Contact forces on a line: energy bounds for AAB, AAC and AABC with masses 3 : 1 : 1

Particles on a continuous line, at zero total momentum, have H = Σpᵢ²/2mᵢ − Σgᵢⱼ δ(xᵢ − xⱼ), with ħ = 1, masses m_A = 3, m_B = 1 and m_C = 1, and couplings g_AA = 1, g_AB = 3, g_AC = 3 and g_BC = 1. Like particles are bosons. Bound the bottom E of the spectrum of AAB, AAC and AABC, and test its stability.

Bounds given as decimals are rounded outwards (lower ones down, upper ones up), and decimal values of ε down. Percentages come from the printed numbers.

Pairs. If the kinetic energy is shared out as Σaᵢⱼpᵢⱼ², with pᵢⱼ conjugate to xᵢ − xⱼ, each attractive pair contributes at least −g²/4a. With μ the reduced mass, the naive a = 1/[2μ(N − 1)], for N particles, drops the pairs' overall motion, and Hall and Post's a = (mᵢ + mⱼ)/(2μΣm) does not. Their optimized version also mixes spectators' momenta into each pᵢⱼ (particles are numbered alphabetically). Percentages are gaps to the best upper bound, relative to its size.
For AAB, the attractive pairs AA and AB get a = (1/6, 1/3) and E ≥ −3/2 + 2 × (−27/4) = −15 (52%), or a = (2/7, 8/21) and E ≥ −7/8 + 2 × (−189/32) = −203/16 (29%). With p₁₂ = (p₁ − p₂)/2 and p₁₃ = (p₁ − p₃)/2 + (1/16)p₂, the shares can be a = (0.15040, 0.47786), rounded down, and E ≥ −11.080 (12%).
For AAC, the attractive pairs AA and AC get a = (1/6, 1/3) and E ≥ −3/2 + 2 × (−27/4) = −15 (52%), or a = (2/7, 8/21) and E ≥ −7/8 + 2 × (−189/32) = −203/16 (29%). With p₁₂ = (p₁ − p₂)/2 and p₁₃ = (p₁ − p₃)/2 + (1/16)p₂, the shares can be a = (0.15040, 0.47786), rounded down, and E ≥ −11.080 (12%).
For AABC, the attractive pairs AA, AB, AC and BC get a = (1/9, 2/9, 2/9, 1/3) and E ≥ −9/4 + 2 × (−81/8) + 2 × (−81/8) − 3/4 = −87/2 (96%), or a = (1/4, 1/3, 1/3, 1/4) and E ≥ −1 + 2 × (−27/4) + 2 × (−27/4) − 1 = −29 (30%). With p₁₂ = (p₁ − p₂)/2, p₁₃ = (p₁ − p₃)/2 + (3/22)p₂ + (5/22)p₄, p₁₄ = (p₁ − p₄)/2 + (3/22)p₂ + (5/22)p₃ and p₃₄ = (p₃ − p₄)/2, the shares can be a = (0.1200, 0.4033, 0.4033, 0.1466), rounded down, and E ≥ −26.11 (17%).

Orderings. Cut space into the orderings of the particles, and split each contact's g into shares y and y′ for the two orderings that meet there. In one ordering, give the particles numbers u that step up by y from left to right. Completing the squares |∂ᵢΨ + 2mᵢuᵢΨ|², with Σmu shifted to 0, absorbs those shares and leaves the energy ε = −2[Σmu² − (Σmu)²/Σm], so E ≥ min ε. One choice is y = g/2. Another is Barta's, 2mᵢuᵢ = −∂ᵢ ln ψ for ψ = exp(−Σκᵢⱼ|xᵢ − xⱼ|) with κ = μg, and then ε is ψ's local energy. Mirror images are counted together.
For AAB, κ = 3/2 (AA) and 9/4 (AB).
ordering | ε for y = g/2 | 2mu from ψ | its ε
AAB | −6 | −15/4, −3/4, 9/2 | −201/16
ABA | −27 | −15/4, 0, 15/4 | −75/16
Halving is limited by ABA, where u = (0, 3/2, 3) and E ≥ −2[117/4 − (21/2)²/7] = −27 (174%). Barta's choice is limited by AAB, and gives E ≥ −201/16 (27%).
For AAC, κ = 3/2 (AA) and 9/4 (AC).
ordering | ε for y = g/2 | 2mu from ψ | its ε
AAC | −6 | −15/4, −3/4, 9/2 | −201/16
ACA | −27 | −15/4, 0, 15/4 | −75/16
Halving is limited by ACA, where u = (0, 3/2, 3) and E ≥ −2[117/4 − (21/2)²/7] = −27 (174%). Barta's choice is limited by AAC, and gives E ≥ −201/16 (27%).
For AABC, κ = 3/2 (AA), 9/4 (AB), 9/4 (AC) and 1/2 (BC).
ordering | ε for y = g/2 | 2mu from ψ | its ε
AABC | −13 | −6, −3, 4, 5 | −28
AACB | −13 | −6, −3, 4, 5 | −28
ABAC | −171/4 | −6, −1/2, 3/2, 5 | −19
ABCA | −37 | −6, −1/2, 1/2, 6 | −49/4
ACAB | −171/4 | −6, −1/2, 3/2, 5 | −19
BAAC | −13 | −5, −3/2, 3/2, 5 | −103/4
Halving is limited by ABAC, where u = (0, 3/2, 3, 9/2) and E ≥ −2[99/2 − 15²/8] = −171/4 (92%). Barta's choice is limited by AABC, and gives E ≥ −28 (26%).

Best shares. Maximizing min ε, with y + y′ ≥ g at each contact, is a convex problem, whose solution is rounded here. The last column compares its multipliers with the orderings' probabilities in the best one-term trial state, each rounded so that they add up to 1. For AAB:
ordering | y | ε | probability
AAB | 0.5, 2.08 | −10.057 | 0.733 / 0.667
ABA | 0.92, 0.92 | −10.157 | 0.267 / 0.333
So E ≥ −10.157, and with six decimals in y, E ≥ −10.084 (2.3%, 0.05 s).
For AAC:
ordering | y | ε | probability
AAC | 0.5, 2.08 | −10.057 | 0.733 / 0.667
ACA | 0.92, 0.92 | −10.157 | 0.267 / 0.333
So E ≥ −10.157, and with six decimals in y, E ≥ −10.084 (2.3%, <0.01 s).
For AABC:
ordering | y | ε | probability
AABC | 0.5, 2.17, 0.5 | −22.39 | 0.161 / 0.145
AACB | 0.5, 2.17, 0.5 | −22.39 | 0.161 / 0.145
ABAC | 0.92, 0.83, 1.89 | −22.51 | 0.163 / 0.173
ABCA | 1.11, 0.5, 1.11 | −22.45 | 0.096 / 0.126
ACAB | 0.92, 0.83, 1.89 | −22.51 | 0.163 / 0.173
BAAC | 2.08, 0.5, 2.08 | −22.47 | 0.256 / 0.238
So E ≥ −22.51, and with six decimals in y, E ≥ −22.46 (1.0%, 0.02 s).

Upper bounds. The state exp(−Σ c × gap between neighbours) is continuous if each rate c depends only on the two groups that the gap separates, and an ordering then has weight Π1/c, as does its mirror image.
For AAB, ψ has c = 15/4 (A|AB) and 9/2 (B|AA), and the weighted mean of its ε gives E ≤ −615/64. Rates (4.2, 4.2) give −9.800, and a sum of six such terms gives −9.861 (0.4 s).
For AAC, ψ has c = 15/4 (A|AC) and 9/2 (C|AA), and the weighted mean of its ε gives E ≤ −615/64. Rates (4.2, 4.2) give −9.800, and a sum of six such terms gives −9.861 (0.4 s).
For AABC, ψ has c = 6 (A|ABC), 5 (B|AAC), 5 (C|AAB), 9 (AA|BC) and 13/2 (AB|AC), and the weighted mean of its ε gives E ≤ −21.82. Rates (6.6, 4.8, 4.8, 8.5, 7.1) give −22.12, and a sum of six such terms gives −22.23 (4.8 s).

Result. The same method bounds the fragments, whose energies are the break-up thresholds. For AAB, −10.084 ≤ E ≤ −9.861. The thresholds obey E(AB) ≥ −27/8 and E(AA) ≥ −3/4, so AAB is stable by at least 6.4. For AAC, −10.084 ≤ E ≤ −9.861. The thresholds obey E(AC) ≥ −27/8 and E(AA) ≥ −3/4, so AAC is stable by at least 6.4. For AABC, −22.46 ≤ E ≤ −22.23. The thresholds obey E(AAB) ≥ −10.09, E(AAC) ≥ −10.09, E(ABC) ≥ −8.20 and E(AC) + E(AB) ≥ −6.75, and the rest are no lower than the last, so AABC is stable by at least 12.